Which orbitals give the best lower bound from a few operators: one S–S σ bond and two lone pairs of disulfane with its H3–S1–S2–H4 dihedral at 0°

Disulfane (H₂S₂, SMILES SS, with its heavy atoms numbered from the left), turned about its S1–S2 bond so that the dihedral H3–S1–S2–H4 is 0° (from 96°). Bond lengths in Å: S1–S2 2.04. We keep 6 electrons in 4 localized RHF/6-31G* orbitals, and freeze the other 28. Filled in the mean field: 1 = σ(S1–S2), 2 = p(S1), 3 = p(S2). Empty: 4 = σ*(S1–S2).

Let a_p and b_p remove an up and a down electron from orbital p, and E_pq = a_p†a_q + b_p†b_q. Then H = Σ h_pq E_pq + ½ Σ (pq|rs) (E_pq E_rs − δ_qr E_ps) is defined by these rounded integrals, with h_pq = h_qp and (pq|rs) = (qp|rs) = (rs|pq). Any others are set to zero. That can drop small repulsion integrals, apart from their mean field, which we add to h. With that and the rounding, this H is only a model of the active space. Energies are in millihartree.
h11 = −2739, h22 = −2052, h33 = −2052, h44 = −1972, h23 = −96
(11|11) = 567, (11|22) = 373, (11|33) = 373, (11|44) = 447, (22|22) = 471, (22|33) = 230, (22|44) = 347, (33|33) = 471, (33|44) = 347, (44|44) = 406
(12|12) = 21, (13|13) = 21, (14|14) = 104, (23|23) = 3, (24|24) = 17, (34|34) = 17
(11|23) = 17, (22|14) = 85, (22|23) = 3, (33|14) = −85, (33|23) = 3, (44|23) = 6
(12|13) = 12, (12|24) = 17, (12|34) = −4, (13|24) = 4, (13|34) = −17

E₀ is the lowest energy of this finite-basis H for 6 electrons with total spin 0. ⟨H⟩ is linear in the moments γ_pq = ⟨E_pq⟩ and Γ(pq|rs) = ⟨E_pq E_rs⟩ − δ_qr γ_ps, the spin-free one- and two-electron reduced density matrices (RDMs). As H is real, we can take the state to be real, with γ_pq = γ_qp and Γ(pq|rs) = Γ(rs|pq) = Γ(qp|sr). Minimizing ⟨H⟩ over all values of the moments that meet a chosen set of necessary conditions is a semidefinite program, and gives a lower bound (the variational 2-RDM method, or bootstrap).

Our operators are the excitations E_pq, the triplet excitations M_pq = √6 b_p†a_q, the singlet pairs S_pq = b_q a_p + b_p a_q, the triplet pairs T_pq = √6 a_q a_p, the hole pairs S† and T†, and c_p = √2 a_p and c†. The square roots only clear fractions. Averaging a state over all directions of its spin leaves γ and Γ unchanged, so we always do so, for trial states too. Then γ and Γ determine the averages of our operators' products. Normal ordering gives
⟨E_pq†E_rs⟩ = δ_pr γ_qs + Γ(qp|rs)
⟨M_pq†M_rs⟩ = 3δ_pr γ_qs − Γ(qp|rs) − 2Γ(qs|rp)
⟨S_pq†S_rs⟩ = Γ(pr|qs) + Γ(ps|qr)
⟨T_pq†T_rs⟩ = Γ(pr|qs) − Γ(ps|qr)
For holes, add 2δ_pq w_rs + 2δ_rs w_pq − δ_ps w_rq − δ_rq w_ps to each Γ(pq|rs), where w = δ − γ.

The N-representability conditions that we impose are:
- Sum rules, two for the number of electrons and one for the total spin: R = Σ γ_pp − 6, R_pq = Σ_r Γ(pq|rr) − 5γ_pq and V_pq = Σ_r Γ(pr|rq) + γ_pq are zero.
- Box bounds: 0 ≤ γ_pp ≤ 2, 0 ≤ Γ(pp|qq) ≤ 4, and any other γ is within ±1 and Γ within ±2.
- ⟨A†A⟩ ≥ 0 for each single operator A above.
- The square O†O has ⟨O†O⟩ ≥ 0 for every real combination O of the operators in a chosen basis, so that their moment matrix ⟨A†B⟩ is positive semidefinite. It has a block for each type of operator, and the constant 1 counts as type E. Complete blocks give the P (S, T), Q (S†, T†) and G (E, M) conditions. With only two holes, Q alone would already be exact.

This H is small enough to diagonalize, so we do that first. To make a trial state, we take the main kets of the exact lowest state, and optimize and round their amplitudes. This trial state, which we don't normalize, gives an upper bound. In its kets, pq creates the singlet pair a_p†b_q† + a_q†b_p†, and pp creates a_p†b_p†.
ψ = 200|11 22 33⟩ − 17|22 33 44⟩ − 5|11 22 44⟩ − 5|11 33 44⟩ − 2|11 23 44⟩
Its energy is U ≈ −8372.822, and its correlation energy, counted from its first ket, is 9.8. The orbitals hold 1.99, 2.00, 2.00 and 0.02 electrons, each rounded separately. By the gap we mean U minus the lower bound, and by a gain or loss a rise or fall of the lower bound. We also solve with complete blocks beforehand, and use that bound and E₀ to judge our progress and decide when to stop.

We start with an empty basis. The bound is then −9993.

A complete block is the same condition in any orbitals, but a few operators are not, and nor are the box bounds. We add up to 15 operators in these orbitals, and then start again in delocalized orbitals and atom-centred orbitals that span the same space. To set that budget, we made a first run in each set of orbitals, not shown here. Each could go past 8 operators while its gap was still large, but had to stop once it had 20 or more. They added 20, 15 and 15 respectively. We took the smallest number, but at least 8. At each step we look for single operators or small groups that would rule out the current minimizer, and shortlist them, mainly by cheap estimates that use ψ. We try each candidate by solving again, and keep the one that raises the bound most per operator. Those that we show or work through are picked afterwards: the winner, and a sample that favours large gains and violations. Choices are made before rounding, and ties or very near ties are broken arbitrarily. Gains, losses and computed bounds follow from the rounded gaps, so a very small gain or loss shows as zero. Moments, matrix entries, weights and other diagnostics are each rounded from unrounded values, so they can disagree in the last digits, or show as zero when small. Numbers are computed in floating point unless they are called proved. Proved bounds are rounded outwards, and the windows between them come from the printed numbers, as do percentages. By the minimizer we mean the optimal moments, taken near their analytic centre if they aren't unique.

The dual solution is a certificate: it writes ⟨H⟩ as the bound plus nonnegative terms, such as weighted squares. A term's slack is its value in ψ, so the slacks add up to the gap and show where the bound, or ψ, falls short. In a tight certificate, an operator's square can therefore have a large weight only if the operator nearly annihilates ψ. A certificate's split into squares isn't unique, so squares that we quote in different places can come from different splits.

Step 1. The gap is 1620. We try 22 candidates, and show 9.
Terms with most slack, taking at most one from each block: 170(2 + Γ(14|22)) has 340; 170(2 − Γ(14|33)) has 340; 104(2 + Γ(14|14)) has 190.
(a) The minimizer has Γ(12|24) = −2 (0.00 in ψ; coefficient 34 in ⟨H⟩, counting every term with this moment), Γ(14|22) = −2 (0.00 in ψ; coefficient 170 in ⟨H⟩), Γ(11|22) = 4, Γ(12|21) = −2, Γ(22|44) = 0 and Γ(24|42) = 0. For O = S24 + 0.8 S12,
⟨O†O⟩ = [Γ(22|44) + Γ(24|42)] + 0.64[Γ(11|22) + Γ(12|21)] + 1.6[Γ(12|24) + Γ(14|22)] = 0.00 + 1.28 − 6.40 = −5.12, against 1.3 in ψ.
Adding S12 and S24 would constrain Γ(14|22) and Γ(12|24), whose box-bound terms have slack 340 + 68 = 408. They gain 131.
(b) The minimizer has γ22 = 2. For O = M12 − 0.6 M42,
⟨O†O⟩ = [3γ22 − 2Γ(11|22) − Γ(12|21)] + 0.36[3γ22 − 2Γ(22|44) − Γ(24|42)] + 1.2[Γ(12|24) + 2Γ(14|22)] = 0.00 + 2.16 − 7.20 = −5.04, against 2.2 in ψ.
Adding M12 and M42 would constrain Γ(14|22) and Γ(12|24), whose box-bound terms have slack 340 + 68 = 408. They gain 253.
(c) The minimizer has Γ(14|33) = 2 (0.00 in ψ; coefficient −170 in ⟨H⟩), Γ(13|34) = 2 (0.00 in ψ; coefficient −34 in ⟨H⟩), γ11 = 2, γ14 = 0, γ44 = 0, Γ(11|33) = 4, Γ(13|31) = −2, Γ(33|44) = 0 and Γ(34|43) = 0. For O = M31 + M34,
⟨O†O⟩ = [3γ11 − 2Γ(11|33) − Γ(13|31)] + [3γ44 − 2Γ(33|44) − Γ(34|43)] + 2[3γ14 − Γ(13|34) − 2Γ(14|33)] = 0.00 + 0.00 − 12.00 = −12.00, against less than 0.1 in ψ.
Adding M31 and M34 would constrain Γ(14|33) and Γ(13|34), whose box-bound terms have slack 340 + 68 = 408. They gain 136.
Gains from other candidates: E14 and E22 → 252; M12 and M13 → 76; M12, M13 and M34 → 152; M13 and M43 → 253; M21 and M24 → 136; S13 and S34 → 131.
We keep M12 and M42.

In tables, O combines the new operators, and perhaps some already in the basis, so that its square has a negative average at the minimizer.

Step 2. The gap is 1367. We try 22 candidates, and show 8.
The off-diagonal moments that lower the minimizer's energy most, relative to ψ, are Γ(14|33) = 2 (0.00 in ψ; coefficient −170 in ⟨H⟩), Γ(14|22) = −1.59 (0.00 in ψ; coefficient 170 in ⟨H⟩), Γ(14|14) = −2 (−0.17 in ψ; coefficient 104 in ⟨H⟩) and γ23 = 0.67 (0.00 in ψ; coefficient −192 in ⟨H⟩).
add | O | ⟨O†O⟩ | in ψ | gain
M13 | M12 − M13 | −16 | 0.1 | 68
M13, M31, M34 | (no short one found with round coefficients and a sizeable violation) | – | – | 516
M21 | M12 − M21 | −12 | 0.1 | 108
M24 | M12 − M24 | −12 | <0.1 | 101
M31, M34 | M31 + M34 | −16 | <0.1 | 335
S13†, S34† | S13† − S34† | −9.2 | 0 | 134
T12†, T24† | T12† − T24† | −3.6 | 0 | 121
T13†, T34† | T13† + T34† | −3.6 | 0 | 121
We keep M13, M31 and M34. Since M13 puts an electron into the nearly full σ(S1–S2), it nearly annihilates ψ, and its square averages to only 0.043 there. The new certificate has M13 in the square of M12 − 0.86 M13 − 0.38 M34 + 0.23 M31, with weight 17, and its cross terms with M13 supply all of the coefficient −34 of Γ(13|43) in ⟨H⟩.

Step 3. The gap is 851. We try 22 candidates, and show 9.
(a) The minimizer has Γ(12|12) = −2 (0.00 in ψ; coefficient 21 in ⟨H⟩), Γ(24|24) = −2 (−0.05 in ψ; coefficient 17 in ⟨H⟩), Γ(14|14) = −2 (−0.17 in ψ; coefficient 104 in ⟨H⟩), γ11 = 1.93, γ22 = 2, γ44 = 0.08, Γ(11|11) = 1.93, Γ(22|22) = 2 and Γ(44|44) = 0.08. For O = S11† + S22† + 0.7 S44†,
⟨O†O⟩ = [4 − 4γ11 + 2Γ(11|11)] + [4 − 4γ22 + 2Γ(22|22)] + 0.49[4 − 4γ44 + 2Γ(44|44)] + 4Γ(12|12) + 2.8Γ(14|14) + 2.8Γ(24|24) = 0.14 + 0.00 + 1.88 − 8.00 − 5.60 − 5.60 = −17.18, against 1.4 in ψ.
Adding S11†, S22† and S44† would constrain Γ(14|14), Γ(12|12) and Γ(24|24), whose box-bound terms have slack 190 + 42 + 33 = 265. They gain 237.
(b) The minimizer has Γ(11|22) = 3.86 and Γ(12|21) = −1.93. For O = M12 − M21,
⟨O†O⟩ = [3γ22 − 2Γ(11|22) − Γ(12|21)] + [3γ11 − 2Γ(11|22) − Γ(12|21)] + 6Γ(12|12) = 0.21 + 0.00 − 12.00 = −11.79, against 0.1 in ψ.
Adding M21 would constrain Γ(11|23), Γ(12|42), Γ(12|12) and Γ(12|34), whose box-bound terms have slack 76 + 68 + 42 + 16 = 202. It gains 196.
Gains from other candidates: E13 and E43 → 149; E31 and E34 → 75; M14, M23 and M32 → 33; M23, M32 and M41 → 31; M24 → 106; S11, S22 and S44 → 201; T13 and T34 → 167.
We keep M21, which moves an electron from σ(S1–S2) to p(S1) and flips its spin. Since M21 puts an electron into the nearly full p(S1), it nearly annihilates ψ, and its square averages to only 0.0043 there. The new certificate has M21 in the square of M21 + 0.34 M31 + 0.27 M13 − 0.1 M42 + …, with weight 59, and its cross terms with M21 supply all of the coefficient 34 of Γ(12|42) in ⟨H⟩.

Step 4. The gap is 655. We try 22 candidates, and show 8.
Off the diagonal, the energy is lowered most by Γ(14|33) = 2 (0.00 in ψ; coefficient −170 in ⟨H⟩), Γ(14|14) = −2 (−0.17 in ψ; coefficient 104 in ⟨H⟩), Γ(14|22) = −0.44 (0.00 in ψ; coefficient 170 in ⟨H⟩) and Γ(12|31) = −2 (0.00 in ψ; coefficient 24 in ⟨H⟩).
add | O | ⟨O†O⟩ | in ψ | gain
E12, E13 | E12 + E13 | −3.6 | 0.03 | 20
E31, E34 | E31 + E34 | −2.7 | <0.01 | 71
M23, M32 | M23 − M32 | −12 | <0.1 | 6
M24 | M24 − 0.6 M42 | −5.1 | 2.0 | 120
M43 | M34 − 0.6 M43 | −5.1 | 2.0 | 72
S11, S33, S44 | S44 + 0.5 S11 + 0.5 S33 | −5.9 | 1.6 | 130
S11†, S44† | S11† + 0.6 S44† | −3.2 | 1.1 | 154
T13, T34 | T34 + 0.5 T13 | −2.3 | 1.5 | 128
We keep M24, which moves an electron from σ*(S1–S2) to p(S1) and flips its spin.

Steps 5 to 10, showing only what we keep:
step | gap | add | O | ⟨O†O⟩ | in ψ | gain
5 | 535 | T12†, T24† | T12† − T24† | −7.0 | 0 | 222
6 | 313 | M14, M41 | M14 − 0.9 M41 | −9.2 | 4.0 | 188
7 | 124.7 | M43 | M34 − 0.8 M43 | −6.1 | 3.6 | 42.9
8 | 81.8 | T13† | T13† − T24† | −6.5 | 0 | 41.9
9 | 39.9 | M23 | M23 − 0.5 M41 | −1.5 | 1.5 | 20.3
10 | 19.64 | M32 | M23 − M32 | −12 | <0.1 | 8.91

With 15 operators added, the bound is −8383.55 and the gap is 10.73.

The sum-of-squares certificate for the conditions that we chose, rounded to rational numbers and verified in exact arithmetic, proves E₀ ≥ −8383.55. These are some of its main squares:
weight | operator | slack
117 | M14 − 0.15 M41 − 0.13 M23 − 0.04 M32 | 2.8
41 | M21 − 0.78 M24 + 0.51 M31 + 0.42 M34 + … | 0.7
26 | M34 + 0.93 M31 + 0.45 M24 + 0.17 M12 + … | 1.9
To see why M14 and M41 go together, note that M14|22 33 44⟩ = −M41|11 22 33⟩. These kets have amplitudes −17 and 200 in ψ, so they cancel in M14 − 0.085 M41. Its square averages to 0 in ψ, against 0.043 for M14 alone.

With the trial state, we have proved −8383.55 ≤ E₀ ≤ −8372.82, a window of 10.73, or 1.1 times ψ's correlation energy. Our earlier diagonalization gave E₀ ≈ −8372.83, so the lower bound is off by 10.72 and the upper by 0.01.

Now take delocalized orbitals. In terms of the first set of orbitals χ, they are:
1 = σ(S1–S2) ≈ χ1
2 = p(S1) + p(S2) ≈ 0.71χ2 + 0.71χ3
3 = p(S1) − p(S2) ≈ 0.71χ2 − 0.71χ3
4 = σ*(S1–S2) ≈ χ4
The integrals are rounded afresh, so E₀ may change a little:
h11 = −2739, h22 = −2147, h33 = −1956, h44 = −1972
(11|11) = 567, (11|22) = 389, (11|33) = 356, (11|44) = 447, (22|22) = 359, (22|33) = 348, (22|44) = 353, (33|33) = 347, (33|44) = 341, (44|44) = 406
(12|12) = 33, (13|13) = 10, (14|14) = 104, (23|23) = 121, (24|24) = 17, (34|34) = 17
(12|34) = 20, (13|24) = 13, (14|23) = 85

As before, we first diagonalize H, solve with complete blocks, and make a trial state:
ψ = 200|11 22 33⟩ − 17|22 33 44⟩ − 6|11 22 44⟩ − 3|11 33 44⟩
Its energy is U ≈ −8376.770, and its correlation energy, counted from its first ket, is 9.8. The orbitals hold 1.99, 2.00, 2.00 and 0.02 electrons, each rounded separately.

With the same starting basis, the bound is −9915.

Steps 1 and 2, showing only what we keep:
step | gap | add | O | ⟨O†O⟩ | in ψ | gain
1 | 1538 | E14, E23, E32 | E14 + E23 + E32 | −12 | <0.1 | 922
2 | 616 | E41 | E14 + 0.6 E41 | −1.7 | 0.53 | 191

Step 3. The gap is 425. We try 22 candidates, and show 11.
Terms with most slack: 40(2 + Γ(12|34)) has 80; 40(2 + Γ(12|43)) has 80.
(a) The minimizer has Γ(12|12) = −2 (0.00 in ψ; coefficient 33 in ⟨H⟩), γ11 = 1.98, γ22 = 2, Γ(11|22) = 3.95 and Γ(12|21) = −1.98. For O = M12 − M21,
⟨O†O⟩ = [3γ22 − 2Γ(11|22) − Γ(12|21)] + [3γ11 − 2Γ(11|22) − Γ(12|21)] + 6Γ(12|12) = 0.08 + 0.02 − 12.00 = −11.90, against 0.1 in ψ.
Adding M12 and M21 would constrain Γ(12|12), whose box-bound term has slack 66. They gain 66.
(b) The minimizer has Γ(12|12) = −2 (0.00 in ψ; coefficient 33 in ⟨H⟩) and Γ(13|42) = −2 (0.00 in ψ; coefficient 26 in ⟨H⟩). For A = M12, B = M21 and C = M34,
⟨A†A⟩ = 3γ22 − 2Γ(11|22) − Γ(12|21) = 0.07
⟨A†B⟩ = −3Γ(12|12) = 6, ⟨B†B⟩ = 3γ11 − 2Γ(11|22) − Γ(12|21) = 0
⟨A†C⟩ = −Γ(12|43) − 2Γ(13|42) = 6, ⟨B†C⟩ = −Γ(12|34) − 2Γ(14|32) = 2, ⟨C†C⟩ = 3γ44 − 2Γ(33|44) − Γ(34|43) = 0
So O = A − 0.6B − 0.6C has ⟨O†O⟩ = −13, against 0.1 in ψ.
Adding M12, M21 and M34 would constrain Γ(12|34), Γ(12|43), Γ(12|12) and Γ(13|42), whose box-bound terms have slack 80 + 80 + 66 + 52 = 278. They gain 224.
(c) The minimizer has Γ(12|43) = −2 (0.00 in ψ; coefficient 40 in ⟨H⟩) and Γ(13|42) = −2 (0.00 in ψ; coefficient 26 in ⟨H⟩). For A = S14† and B = S23†,
⟨A†A⟩ = 2 − γ11 − γ44 + Γ(11|44) + Γ(14|41) = 0.05
⟨A†B⟩ = Γ(12|43) + Γ(13|42) = −4, ⟨B†B⟩ = 2 − γ22 − γ33 + Γ(22|33) + Γ(23|32) = 0
So O = A + B has ⟨O†O⟩ = −8.0, against 0 in ψ.
Adding S14† and S23† would constrain Γ(12|43) and Γ(13|42), whose box-bound terms have slack 80 + 52 = 132. They gain 104.
Gains from other candidates: M12, M21 and M43 → 184; M13 and M24 → 120; M13 and M31 → 20; M14 and M23 → 80; M31 and M42 → 111; S14 and S23 → 95; S11† and S22† → 66; T13† and T24† → 80.
We keep M12, M21 and M34.

Step 4. The gap is 200.8. We try 22 candidates.
Off the diagonal, the energy is lowered most by Γ(12|43) = −2 (0.00 in ψ; coefficient 40 in ⟨H⟩), Γ(13|24) = −2 (0.00 in ψ; coefficient 26 in ⟨H⟩), Γ(24|24) = −2 (−0.03 in ψ; coefficient 17 in ⟨H⟩) and Γ(34|34) = −2 (−0.06 in ψ; coefficient 17 in ⟨H⟩).
As a check, we then solve for each operator not yet in block M, with these gains: M11 → 0.0; M13 → 0.0; M14 → 0.0; M22 → 0.0; M23 → 0.0; M24 → 0.0; M31 → 0.0; M32 → 0.0; M33 → 0.0; M41 → 0.0; M42 → 0.0; M43 → 33.2; M44 → 0.0.
The best of these is also the best of our candidates. We keep M43, which moves an electron from p(S1) − p(S2) to σ*(S1–S2) and flips its spin. Note that M34|11 22 44⟩ = −M43|11 22 33⟩. These kets have amplitudes −6 and 200 in ψ, so they cancel in M34 − 0.03 M43. Its square averages to 0 in ψ, against 0.0054 for M34 alone. The new certificate has M43 in the square of M34 − 0.3 M21 − 0.13 M12 − 0.05 M43, with weight 60, and its cross terms with M43 supply all of the coefficient 17 of Γ(34|34) in ⟨H⟩.

Steps 5 to 8, showing only what we keep:
step | gap | add | O | ⟨O†O⟩ | in ψ | gain
5 | 167.6 | E13, E24, E31 | E31 + 0.6 E13 + 0.6 E24 | −4.1 | 0.01 | 124.2
6 | 43.4 | E42 | E24 + 0.6 E42 | −1.7 | 0.68 | 32.0
7 | 11.43 | S11†, S44† | S11† + 0.2 S44† | −0.13 | 0.052 | 8.15
8 | 3.28 | S22† | S22† + 0.8 S11† + 0.2 S44† | −0.15 | 0.054 | 2.28

With 15 operators added, the bound is −8377.768 and the gap is 0.998.

For a proof in whole numbers, we take the conditions that we chose, and leave out operators or split blocks wherever that loses little. We then search for whole numbers near their sum-of-squares certificate for 100⟨H⟩, by lattice reduction and simulated annealing, having found nothing good enough for 10⟨H⟩, 20⟨H⟩ or 40⟨H⟩. Each Gram matrix Z below is given by its lower triangle. It is positive semidefinite, since in Gaussian elimination every pivot is positive, and so Σ Z_AB ⟨A†B⟩ ≥ 0.

E24: 9424
E31: 1378 1597
E13: −2700 500 1400
E42: 202 0 −78 5
Pivots: 9424, 1396, 53, 0.02

E14: 31081
E23: 3763 9994
E32: 8142 6050 4995
E41: 2764 358 737 246
Pivots: 31081, 9538, 173, 0.14

M34: 5035
M21: −2119 1170
M12: −2116 906 892
M43: −283 116 119 16
Pivots: 5035, 278, 1.9, 0.03

S11†: 12309
S22†: 2184 5201
S44†: 1218 324 123
Pivots: 12309, 4813, 0.06

Single squares, with |O|² = O†O: 6793|S34†|² + 3516|S23†|² + 6259|S13†|² + 18560|S12†|² + 14092|T23†|² + 2759|T13†|²
Sum rules: −99073 R + 16930 R11 + 7548 R22 + 9663 R33 + 27746 R44 − 13198 V11 + 7687 V33 − 7729 V44
Subtract the averages of all these from 100⟨H⟩. For example, these coefficients of 100⟨H⟩ split as follows:
Γ(12|21): 3300 = −2062 (M) + 18560 (single squares) − 13198 (sum rules)
Γ(13|31): 1000 = 2997 (E) + 3500 (single squares) − 5511 (sum rules) + 14 (remainder)
Γ(14|14): 10400 = 5528 (E) + 4872 (S†)
Γ(23|32): 12100 = 14989 (E) − 10576 (single squares) + 7687 (sum rules)
Γ(24|24): 1700 = 404 (E) + 1296 (S†)
Γ(24|42): 1700 = 9429 (E) − 7729 (sum rules)
Γ(34|34): 1700 = 1698 (M) + 2 (remainder)
The remainder is −836332 − 407γ22 − 220γ33 + 7γ44 − 14Γ(11|22) − 11Γ(11|33) + 24Γ(11|44) + 14Γ(13|31) − 19Γ(22|33) + 6Γ(22|44) + 2Γ(34|34) + 37Γ(44|44), which by the box bounds is at least −837794.
So E₀ ≥ −837794/100. The computed bound was −8377.768, so this shorter proof gives up 0.172.

With the trial state, we have proved −8377.940 ≤ E₀ ≤ −8376.770, a window of 1.170, or 12% of ψ's correlation energy. Our earlier diagonalization gave E₀ ≈ −8376.775, so the lower bound is off by 1.165 and the upper by 0.005.

Now take atom-centred orbitals. In terms of the first set of orbitals χ, they are:
1 = sp(S1→S2) ≈ 0.71χ1 + 0.71χ4
2 = sp(S2→S1) ≈ 0.71χ1 − 0.71χ4
3 = p(S1) ≈ χ2
4 = p(S2) ≈ χ3
The integrals are rounded afresh, so E₀ may change a little:
h11 = −2355, h22 = −2355, h33 = −2052, h44 = −2052, h12 = −384, h34 = −96
(11|11) = 570, (11|22) = 363, (11|33) = 445, (11|44) = 275, (22|22) = 570, (22|33) = 275, (22|44) = 445, (33|33) = 471, (33|44) = 230, (44|44) = 471
(12|12) = 20, (13|13) = 36, (14|14) = 3, (23|23) = 3, (24|24) = 36, (34|34) = 3
(11|12) = 40, (11|34) = 11, (22|12) = 40, (22|34) = 11, (33|12) = 13, (33|34) = 3, (44|12) = 13, (44|34) = 3
(12|34) = 5, (13|14) = 6, (13|23) = 2, (13|24) = 10, (14|23) = 2, (14|24) = 2, (23|24) = 6

As before, we first diagonalize H, solve with complete blocks, and make a trial state:
ψ = 100|12 33 44⟩ + 84|11 33 44⟩ + 84|22 33 44⟩ − 5|11 22 33⟩ − 5|11 22 44⟩ − 2|11 22 34⟩
Its energy is U ≈ −8375.255, and its correlation energy, counted from the determinant of its most occupied natural orbitals, is 9.8. The orbitals hold 1.00, 1.00, 2.00 and 2.00 electrons.

With the same starting basis, the bound is −9109.

Steps 1 to 3, showing only what we keep:
step | gap | add | O | ⟨O†O⟩ | in ψ | gain
1 | 734 | S11†, S22†, S33†, S44† | S11† + S22† + S33† + S44† | −48 | 2.9 | 202
2 | 532 | S34† | S11† + S34† | −7.6 | 0.87 | 72
3 | 460 | S12† | S12† + S33† | −8.0 | 1.3 | 82

Step 4. The gap is 378. We try 22 candidates, and show 9.
Off the diagonal, the energy is lowered most by γ34 = 1 (0.00 in ψ; coefficient −192 in ⟨H⟩), Γ(12|21) = −1.99 (0.58 in ψ; coefficient 20 in ⟨H⟩), Γ(13|42) = −2 (0.00 in ψ; coefficient 20 in ⟨H⟩) and Γ(13|24) = −2 (−0.01 in ψ; coefficient 20 in ⟨H⟩).
add | O | ⟨O†O⟩ | in ψ | gain
E13, E14, E23, E24 | E13 + E14 + E23 + E24 | −16 | 0.1 | 155
M12, M21, M34, M43 | M12 + M21 − M34 − M43 | −48 | 0 | 61
M12, M22 | M12 + M22 | −6.0 | 0.04 | 108
M12, M34 | M12 − M34 | −12 | 1.2 | 49
M12, M34, M43 | M12 − 0.7 M34 − 0.7 M43 | −17 | 1.2 | 61
M14, M23 | M14 − M23 | −12 | 6.0 | 26
M21, M34, M43 | M21 − 0.7 M34 − 0.7 M43 | −17 | 1.2 | 61
S13†, S14†, S23†, S24† | S13† + S14† + S23† + S24† | −25 | 0 | 314
T12†, T34† | T12† + T34† | −7.9 | 0 | 30
We keep S13†, S14†, S23† and S24†. The new certificate has S13† in the square of S13† + 0.59 S23† + 0.16 S14† + …, with weight 229, and its cross terms with S13† supply −271 of the coefficient −768 of γ12 in ⟨H⟩.

Step 5. The gap is 63.9. We try 22 candidates, and show 9.
Terms with most slack: 15(2 + Γ(13|24)) has 30; 5.1(2 − Γ(12|43)) has 10; 4.9(2 + Γ(13|42)) has 10.
(a) The minimizer has Γ(13|42) = −2 (0.00 in ψ; coefficient 20 in ⟨H⟩), Γ(13|24) = −2 (−0.01 in ψ; coefficient 20 in ⟨H⟩), γ11 = 1.00, γ22 = 1.00, γ33 = 2.00, Γ(13|13) = −0.02, Γ(13|31) = −1 and Γ(24|42) = −1. For O = E42 + 0.8 E31 + 0.6 E13,
⟨O†O⟩ = [γ22 + Γ(24|42)] + 0.64[γ11 + Γ(13|31)] + 0.36[γ33 + Γ(13|31)] + 1.6Γ(13|42) + 1.2Γ(13|24) + 0.96Γ(13|13) = 0.00 + 0.00 + 0.36 − 3.20 − 2.40 − 0.02 = −5.26, against 0.32 in ψ.
Adding E13, E31 and E42 would constrain Γ(13|24) and Γ(13|42), whose box-bound terms have slack 30 + 10 = 40. They gain 51.3.
(b) The minimizer has Γ(14|23) = 2 (−0.01 in ψ; coefficient 4 in ⟨H⟩) and Γ(13|24) = −2 (−0.01 in ψ; coefficient 20 in ⟨H⟩). For A = T12† and B = T34†,
⟨A†A⟩ = 6 − 3γ11 − 3γ22 + Γ(11|22) − Γ(12|21) = 0
⟨A†B⟩ = Γ(13|24) − Γ(14|23) = −4, ⟨B†B⟩ = 6 − 3γ33 − 3γ44 + Γ(33|44) − Γ(34|43) = 0
So O = A + B has ⟨O†O⟩ = −8.0, against 0 in ψ.
Adding T12† and T34† would constrain Γ(13|24) and Γ(14|23), whose box-bound terms have slack 30 + 2 = 32. They gain 31.9.
(c) The minimizer has γ44 = 2.00. For O = E31 + 0.8 E24,
⟨O†O⟩ = [γ11 + Γ(13|31)] + 0.64[γ44 + Γ(24|42)] + 1.6Γ(13|24) = 0.00 + 0.64 − 3.20 = −2.56, against 0.62 in ψ.
Adding E24 and E31 would constrain Γ(13|24), whose box-bound term has slack 30. They gain 31.3.
Gains from other candidates: M13 and M42 → 25.5; M21, M34 and M43 → 30.6; M23, M32 and M41 → 40.2; T12 and T34 → 28.9; T13† and T24† → 12.0; T14† and T23† → 20.0.
We keep E13, E31 and E42.

Step 6. The gap is 12.64. We try 16 candidates, and show 6.
Slack in each block or other part of the certificate, leaving out any that rounds to zero: box bounds 12.0, E 0.5, S† 0.1.
(a) The minimizer has Γ(12|34) = −2 (0.00 in ψ; coefficient 10 in ⟨H⟩), Γ(14|32) = 2 (0.00 in ψ; coefficient 4 in ⟨H⟩), Γ(11|33) = 2.00, Γ(13|31) = −1.00, Γ(22|44) = 2.00 and Γ(24|42) = −1.00. For O = T13 + T24,
⟨O†O⟩ = [Γ(11|33) − Γ(13|31)] + [Γ(22|44) − Γ(24|42)] + 2[Γ(12|34) − Γ(14|32)] = 3.00 + 3.00 − 8.00 = −2.00, against 6.0 in ψ.
Adding T13 and T24 would constrain Γ(14|32) and Γ(12|34), whose box-bound terms have slack 6.3 + 5.7 = 12.0. They gain 3.00.
(b) The minimizer has Γ(12|34) = −2 (0.00 in ψ; coefficient 10 in ⟨H⟩) and Γ(14|32) = 2 (0.00 in ψ; coefficient 4 in ⟨H⟩). For A = T13† and B = T24†,
⟨A†A⟩ = 6 − 3γ11 − 3γ33 + Γ(11|33) − Γ(13|31) = 0
⟨A†B⟩ = Γ(12|34) − Γ(14|32) = −4, ⟨B†B⟩ = 6 − 3γ22 − 3γ44 + Γ(22|44) − Γ(24|42) = 0
So O = A + B has ⟨O†O⟩ = −8.0, against 0 in ψ.
Adding T13† and T24† would constrain Γ(14|32) and Γ(12|34), whose box-bound terms have slack 6.3 + 5.7 = 12.0. They gain 12.00.
(c) The minimizer has Γ(14|23) = 0.05 (−0.01 in ψ; coefficient 4 in ⟨H⟩) and Γ(13|24) = −0.06 (−0.01 in ψ; coefficient 20 in ⟨H⟩). For A = T12† and B = T34†,
⟨A†A⟩ = 6 − 3γ11 − 3γ22 + Γ(11|22) − Γ(12|21) = 0
⟨A†B⟩ = Γ(13|24) − Γ(14|23) = −0.11, ⟨B†B⟩ = 6 − 3γ33 − 3γ44 + Γ(33|44) − Γ(34|43) = 0
So O = A + B has ⟨O†O⟩ = −0.22, against 0 in ψ.
Adding T12† and T34† gains 0.62.
Gains from other candidates: E32 and E41 → 12.00; M21 and M34 → 11.53; M32 and M41 → 11.97.
We keep T13† and T24†.

With 15 operators added, the bound is −8375.892 and the gap is 0.637.

For a proof in whole numbers, we take the conditions that we chose, and leave out operators or split blocks wherever that loses little. We then search for whole numbers near their sum-of-squares certificate for 20⟨H⟩, by lattice reduction and simulated annealing. Each Gram matrix Z below is given by its lower triangle. It is positive semidefinite, since in Gaussian elimination every pivot is positive, and so Σ Z_AB ⟨A†B⟩ ≥ 0.

E42: 2898
E31: 100 30
E13: 160 0 10
Pivots: 2898, 27, 0.02

S12†: 4985
S22†: 2960 3430
S11†: 2960 100 3425
S33†: 20 15 180 3344
S34†: 40 60 60 610 2900
S44†: 20 180 15 15 610 1936
Pivots: 4985, 1672, 24, 2147, 2681, 93

S13†: 6354
S23†: 2710 4349
S24†: 70 750 3522
S14†: 750 100 2710 2936
Pivots: 6354, 3193, 3359, 579

T13†: 2110
T24†: 30 2099
Pivots: 2110, 2099

Single squares, with |O|² = O†O: 260|T34†|²
Sum rules: −6995 R + 780 R11 − 4900 R12 + 1495 R22 − 344 R33 − 1060 R34 + 1784 R44 − 1930 V11 − 5340 V12 − 2655 V22 − 1634 V33 − 1260 V34 − 946 V44
Subtract the averages of all these from 20⟨H⟩. For example, these coefficients of 20⟨H⟩ split as follows:
γ12: −15360 = −34520 (S†) + 19160 (sum rules)
Γ(11|12): 1600 = 11840 (S†) − 10240 (sum rules)
Γ(12|12): 400 = 400 (S†)
Γ(12|21): 400 = 4985 (S†) − 4585 (sum rules)
Γ(12|22): 1600 = 11840 (S†) − 10240 (sum rules)
Γ(12|33): 520 = 5420 (S†) − 4900 (sum rules)
Γ(12|44): 520 = 5420 (S†) − 4900 (sum rules)
Γ(13|31): 720 = 40 (E) + 6354 (S†) − 2110 (T†) − 3564 (sum rules)
Γ(24|42): 720 = 2898 (E) + 3522 (S†) − 2099 (T†) − 3601 (sum rules)
Γ(34|43): 60 = 2900 (S†) − 260 (single squares) − 2580 (sum rules)
The remainder is −167416 − 52γ33, which by the box bounds is at least −167520.
So E₀ ≥ −167520/20. The computed bound was −8375.892, so this shorter proof gives up 0.108.

With the trial state, we have proved −8376.000 ≤ E₀ ≤ −8375.255, a window of 0.745, or 7.6% of ψ's correlation energy. Our earlier diagonalization gave E₀ ≈ −8375.265, so the lower bound is off by 0.735 and the upper by 0.010.

Each set of orbitals has its own trial state, and complete blocks would leave them gaps of 0.005, 0.005 and 0.010. So to compare them, we give how far each gap is above that:
operators added, at most | localized orbitals | delocalized orbitals | atom-centred orbitals
0 | 1620 | 1538 | 734
3 | 1367 | 616 | 734
6 | 655 | 425 | 378
9 | 313 | 167.6 | 378
12 | 81.8 | 11.42 | 63.9
15 | 10.72 | 0.993 | 0.627